Quantum Max Cut on a graph with 6 vertices and 9 edges

On 6 qubits, hᵢⱼ = (1 − SWAPᵢⱼ)/2 projects on a singlet. Bound the top eigenvalue λ of Σ hᵢⱼ over the 9 edges 1–2, 1–5, 2–3, 2–4, 3–4, 3–6, 4–5, 4–6, 5–6.

Bounds are rounded outwards (lower ones down, upper ones up). Percentages come from the printed bounds, and the share of λ that the matching achieves is rounded down.

Any state's score bounds λ from below. A maximum cut, {1,4,6} | {2,3,5}, misses 2–3, 4–6, and scores 7/2 as a product state. Singlets on the matching 1–5, 2–4, 3–6 leave 1/4 on the other edges, and score 3 + 6/4 = 4.5.

From above, a star of d edges has Σh ≤ (d+1)/2, so the positive parts of 2⟨h⟩ − 1 form a fractional matching. Its dual, yᵢ + yⱼ ≥ 1 with y = 1/2 on every vertex, gives λ ≤ (9 + 3)/2 = 6.

Squares of Hermitian operators are nonnegative, and expand by h² = h and {hᵢⱼ, hᵢₖ} = (hᵢⱼ + hᵢₖ − hⱼₖ)/2. Images are under (2 5)(3 6).
  (3 − 2(h₁₂ + h₁₅))² = 9 − 6(h₁₂ + h₁₅) − 2h₂₅, weight 3
  (9 − 5(h₁₂ + h₂₄) − 4h₂₃)² = 81 − 42.5(h₁₂ + h₂₄) − 36h₂₃ − 10(h₁₃ + h₃₄) − 12.5h₁₄, weight 7, 2 images
  (6 − 3(h₂₃ + h₃₄) − 4h₃₆)² = 36 − 16.5(h₂₃ + h₃₄) − 20h₃₆ − 4.5h₂₄ − 6(h₂₆ + h₄₆), weight 4, 2 images
  (3 − 2(h₃₄ + h₃₆ + h₄₆))² = 9 − 6(h₃₄ + h₃₆ + h₄₆), weight 26
The weighted sum is ≥ 0, with constant 3×9 + 2×7×81 + 2×4×36 + 26×9 = 1683. Dropping non-edges, each coefficient of −h should reach 316:
  1–2, 1–5: 3×6 + 7×42.5 = 315.5, short by 0.5 each
  2–3, 5–6: 7×36 + 4×16.5 = 318
  2–4, 4–5: 7×42.5 + 4×4.5 = 315.5, short by 0.5 each
  3–4, 4–6: 7×10 + 4×16.5 + 4×6 + 26×6 = 316
  3–6: 2×4×20 + 26×6 = 316
Since h ≤ 1, λ ≤ (1683 + 2)/316 < 5.3323.

Diagonalization certifies 5.11803 ≤ λ ≤ 5.11804. Measured from the lower end, the stars are 17% off and these squares 4.2%. At level k of a hierarchy, a semidefinite program finds the best sum of squares of degree-k polynomials in Paulis or swaps:
  Pauli level 1 (9 moments): λ ≤ 6.3577, 24% off
  swap level 1 (34 moments): λ ≤ 5.11804, <0.001% off
  Pauli level 2 (34 moments): λ ≤ 5.11804, <0.001% off
  swap level 2 (43 moments, 0.2 s): λ ≤ 5.11804, <0.001% off

Total spin 3 scores 0. For each lower total spin S, the top eigenvalue, and its bound from swap level 1 with ⟨hS²⟩ = S(S+1)⟨h⟩ imposed:
  S = 2, irrep [5,1], dimension 6 − 1 = 5: x/2 ≈ 2.651, where x² − 7x + 9 = 0; bound 2.652
  S = 1, irrep [4,2], dimension 15 − 6 = 9: x/2 ≈ 4.181, where x³ − 18x² + 102x − 179 = 0; bound 4.263
  S = 0, irrep [3,3], dimension 20 − 15 = 5: x/2 ≈ 5.118, where x² − 16x + 59 = 0; bound 5.119
Only S = 0 has a bound reaching λ.

By the printed squares alone, the matching achieves 4.5/5.3323 ≥ 84.3% of λ.